Ground-state bootstrap of a soft mode with two components

On the whole of ℝ², with ħ = 1, H = ½(p_x² + p_y²) + V and
  V = −0.5(x² + y²) + 0.5(x² + y²)² − 0.5x²y² − (x + y) + 0.25(x³ − 3xy²).
Bound the ground energy E₀ on both sides.

Bounds, including derived ones, are rounded outwards (lower ones down, upper ones up). Widths and growth factors come from the printed numbers, and keep two significant digits.

Expanded, V = 0.5x⁴ + 0.5x²y² + 0.5y⁴ + 0.25x³ − 0.75xy² − 0.5x² − 0.5y² − x − y. The partial derivatives of V are
  V_x = 2x³ + xy² + 0.75x² − 0.75y² − x − 1
  V_y = x²y + 2y³ − 1.5xy − y − 1
Stationarity, ⟨[H, O]⟩ = 0, gives
  O = xp_x: ⟨p_x²⟩ = 2⟨x⁴⟩ + ⟨x²y²⟩ + 0.75⟨x³⟩ − 0.75⟨xy²⟩ − ⟨x²⟩ − ⟨x⟩
  O = yp_y: ⟨p_y²⟩ = ⟨x²y²⟩ + 2⟨y⁴⟩ − 1.5⟨xy²⟩ − ⟨y²⟩ − ⟨y⟩
  O = p_x: 2⟨x³⟩ + ⟨xy²⟩ + 0.75⟨x²⟩ − 0.75⟨y²⟩ − ⟨x⟩ − 1 = 0
  O = p_y: ⟨x²y⟩ + 2⟨y³⟩ − 1.5⟨xy⟩ − ⟨y⟩ − 1 = 0
So E₀ = ⟨ε⟩, with ε = 1.5x⁴ + 1.5x²y² + 1.5y⁴ + 0.625x³ − 1.875xy² − x² − y² − 1.5x − 1.5y.

Every state has ⟨O†O⟩ ≥ 0, and the ground state also has ⟨O†[H, O]⟩ ≥ 0, as O cannot lower its energy. For O = ∂_x + W, with a polynomial W, these are ⟨P⟩ ≥ 0 and ⟨N⟩ ≥ 0, where
  P = xV_x + W² − W_x, N = ½V_xx − 2WV_x + 0.5|∇W|², and likewise in the other variables.

From below:
  O = ∂_x − 0.8 + 0.8x + 0.8x² − 0.1y²: P₁ = 2.64x⁴ + 0.84x²y² + 0.01y⁴ + 2.03x³ − 0.91xy² − 1.64x² + 0.16y² − 3.88x − 0.16
  O = ∂_y − 0.7 − 0.6x + 0.2y + 0.5x² + 0.9y²: P₂ = 0.25x⁴ + 1.9x²y² + 2.81y⁴ − 0.6x³ + 0.2x²y − 2.58xy² + 0.36y³ − 0.34x² − 0.24xy − 2.22y² + 0.84x − 3.08y + 0.29
  ε − 0.5P₁ − 0.5P₂ = 0.055x⁴ + 0.13x²y² + 0.09y⁴ − 0.09x³ − 0.1x²y − 0.13xy² − 0.18y³ − 0.01x² + 0.12xy + 0.03y² + 0.02x + 0.04y − 0.065
This equals −0.117 + vᵀGv, where the positive pivots of G's Gaussian elimination show that it is a sum of squares:
  v = (y², xy, x², y, x, 1), G = [0.09, 0, 0.045, −0.09, −0.039, −0.043; 0, 0.04, 0, −0.026, −0.016, 0.016; 0.045, 0, 0.055, −0.034, −0.045, −0.034; −0.09, −0.026, −0.034, 0.116, 0.044, 0.02; −0.039, −0.016, −0.045, 0.044, 0.058, 0.01; −0.043, 0.016, −0.034, 0.02, 0.01, 0.052], pivots ≈ 0.090, 0.040, 0.033, 0.0054, 0.013, 0.0034
Hence E₀ ≥ −0.117.

From above:
  O = ∂_x + 2.4x: N₃ = −9.6x⁴ − 4.8x²y² − 3.6x³ + 3.6xy² + 7.8x² + 0.5y² + 5.55x + 2.38
  O = ∂_y + 1.8y: N₄ = −3.6x²y² − 7.2y⁴ + 5.4xy² + 0.5x² + 6.6y² − 0.75x + 3.6y + 1.12
  −ε − 0.2N₃ − 0.3N₄ − 0.3V_x − 0.5V_y = 0.42x⁴ + 0.54x²y² + 0.66y⁴ − 0.505x³ − 0.5x²y − 0.765xy² − y³ − 0.935x² + 0.75xy − 0.855y² + 0.915x + 0.92y − 0.012
This equals −1.2 + vᵀGv:
  v = (y², x², y, x, 1), G = [0.66, 0.27, −0.5, −0.3825, −0.7; 0.27, 0.42, −0.25, −0.2525, −0.61; −0.5, −0.25, 0.545, 0.375, 0.46; −0.3825, −0.2525, 0.375, 0.285, 0.4575; −0.7, −0.61, 0.46, 0.4575, 1.188], pivots ≈ 0.66, 0.31, 0.16, 0.0018, 0.012
Hence E₀ ≤ 1.2.

Give weight 1 to x and y and weight 2 to each momentum. Both conditions, for all O up to a total weight, and stationarity, for products of two such O, form a semidefinite program in the moments. Its least and greatest ⟨H⟩ bound E₀, and its duals are checked exactly. The width between the bounds is relative to the zero-point energy, E₀ − min V ≈ 2.11.

constraints | free moments | lower | upper | width | seconds
⟨V⟩ with position moments only | 14 | −2.1043 | none | — | 0.01
weight 2, without ⟨O†[H, O]⟩ ≥ 0 | 11 | −0.090 | none | — | 0.02
weight 2 (8 operators) | 17 | −0.090 | 0.86 | 0.45 | 0.04
weight 3 (16 operators) | 35 | −0.003 | 0.046 | 0.023 | 0.1
weight 4 (30 operators) | 52 | 0.00962 | 0.0119 | 0.0011 | 0.4
weight 5 (50 operators) | 85 | 0.00976835 | 0.0097717 | 1.6×10⁻⁶ | 3
weight 6 (80 operators) | 115 | 0.00976871 | 0.00976874 | 1.4×10⁻⁸ | 14

Trial states give E₀ ≤ 0.0161 (Hartree product) and E₀ ≤ 0.00976873 (44 oscillator states a variable). The bootstrap's upper bound passes the first at weight 4.

With constraints left out at weight 4, each bound's distance from the opposite end of the best interval, [0.00976871, 0.00976873], grows by the factor in brackets:

restriction | lower | upper
momenta appear in no product | −0.010 (×130) | 0.77 (×360)
no product of two momenta | 0.00934 (×2.9) | 0.0130 (×1.5)
no O above weight 2 mixes variables | 0.0065 (×22) | 0.027 (×8.1)
⟨O†[H, O]⟩ ≥ 0 only to weight 3, stationarity kept | 0.0029 (×46) | 0.038 (×13)
⟨O†O⟩ only to weight 3 | 0.0065 (×22) | 0.028 (×8.6)

The same constraints bound other means. The further columns are uncertified.

mean of | certified at weight 4 | a loose optimum at weight 2, without ⟨O†[H, O]⟩ ≥ 0 | Hartree product state
x | [0.5797, 0.5813] | 0.52 | 0.59
y | [0.7068, 0.7117] | 0.48 | 0.71
x² | [0.60939, 0.61018] | 0.57 | 0.61
y² | [0.8191, 0.8220] | 0.70 | 0.82
xy | [0.4245, 0.4277] | 0.27 | 0.42
x⁴ | [0.7849, 0.7871] | 0.66 | 0.79
p_x² | [0.9796, 0.9823] | 0.82 | 0.99

The covariance of x and y is in [0.0107, 0.0180], so they are correlated. The variance of x is at least 0.271, so the dipole sum rule makes its polarizability at least 4 × 0.271² ≥ 0.293. The harmonic approximation min V + ½Σω, with min V ≈ −2.104 and ω ≈ 2.36, 2.45, gives 0.301, which is provably too high.